Spectral gap of a quantum graph with seven vertices and twelve wires

The wires are CF, CG of length 1; AB, EG of length 2; AE, BD, DE, DF, FG of length 3; AF, BC, CE of length 4. The Hamiltonian is −d²/dx², with ψ continuous and outgoing slopes that add up to zero at each vertex, so λ₁ = 0. Bound the gap λ₂. Which wire's length matters most?

Bounds are rounded outwards (lower ones down, upper ones up). Percentages and ratios come from the printed bounds.

No single cut disconnects the graph, so rearrangement compares it with a ring of the same length 33: λ₂ ≥ 4π²/1089 ≥ 0.0362.

From above, take ψ linear on each wire, with A = 8, B = 11, C = −6, D = 4, E = −4, F = −5, G = −8.

wire | ℓ | ∫ψ′² | ∫ψ | ∫ψ²
AB | 2 | 9/2 | 19 | 182
AE | 3 | 48 | 6 | 48
AF | 4 | 169/4 | 6 | 196/3
BC | 4 | 289/4 | 10 | 364/3
BD | 3 | 49/3 | 45/2 | 181
CE | 4 | 1 | −20 | 304/3
CF | 1 | 1 | −11/2 | 91/3
CG | 1 | 4 | −7 | 148/3
DE | 3 | 64/3 | 0 | 16
DF | 3 | 27 | −3/2 | 21
EG | 2 | 8 | −12 | 224/3
FG | 3 | 3 | −39/2 | 129
all | 33 | 746/3 | −2 | 3058/3

With its mean removed, λ₂ ≤ (746/3)/(3058/3 − (−2)²/33) = 4103/16817 ≤ 0.2440.

On all such functions, ∫ψ′² − 0.24∫ψ² has the diagonal (0.3633, 0.3633, 1.7, 0.28, 0.4567, 1.037, 1.353) and the off-diagonals −1.04 for ℓ = 1, −0.58 for ℓ = 2, −0.4533 for ℓ = 3 and −0.41 for ℓ = 4. Of its pivots 0.363, −0.563, 2.00, 0.591, 0.794, 0.991, 0.058, one is negative, so these functions' gap exceeds 0.24. The rest of a general ψ vanishes at the vertices, adds its energy without a cross term, and costs at least π²/16. By Cauchy–Schwarz, 1/λ₂ ≤ 1/0.24 + 16/π², so λ₂ ≥ 0.1727. Dividing the wires into equal elements, the same two arguments give:

length | nodes | lower | upper | width/upper | time
1 | 28 | 0.2109 | 0.2156 | 2.2% | 2 ms
1/2 | 61 | 0.2115 | 0.2128 | 0.61% | 3 ms
1/4 | 127 | 0.21172 | 0.21201 | 0.14% | 10 ms
1/8 | 259 | 0.211762 | 0.211834 | 0.034% | 40 ms

On a wire of length ℓ, a solution of energy k² is fixed by its end values, which allows an exact count. The number of levels below k² is Σ⌊kℓ/π⌋ plus the number of negative Gaussian pivots of the vertex matrix with diagonal Σ cot kℓ and off-diagonals −1/sin kℓ.

Here every kℓ is below π, so only the pivots count.

k | pivots, A to G | count
0.46019 | 0.677, −1.66, 4.13, 1.11, 1.48, 2.14, 8.8×10⁻⁶ | 1
0.4602 | 0.677, −1.66, 4.13, 1.11, 1.48, 2.14, −0.00044 | 2

The count alone gives 0.2117748 ≤ λ₂ ≤ 0.2117841, and its lower bound is 5.9 times the first one.

Shortening a wire cannot lower λ₂. Here each in turn loses a length of 1/2.

wire | trial ψ at its vertices | new λ₂ ≥ | new λ₂ ≤ | change of midpoint
BC | 11, −6 | 0.22276 | 0.22277 | +5.2%
AF | 8, −5 | 0.21619 | 0.21620 | +2.1%
AE | 8, −4 | 0.21862 | 0.21863 | +3.2%
DF | 4, −5 | 0.21492 | 0.21493 | +1.5%
DE | 4, −4 | 0.21528 | 0.21529 | +1.7%
BD | 11, 4 | 0.22174 | 0.22175 | +4.7%
EG | −4, −8 | 0.21643 | 0.21644 | +2.2%
AB | 8, 11 | 0.22156 | 0.22157 | +4.6%
FG | −5, −8 | 0.21681 | 0.21682 | +2.4%
CE | −6, −4 | 0.21704 | 0.21705 | +2.5%
CG | −6, −8 | 0.21709 | 0.21710 | +2.5%
CF | −6, −5 | 0.21471 | 0.21473 | +1.4%

Among these, the largest rise is 5.2%, for BC.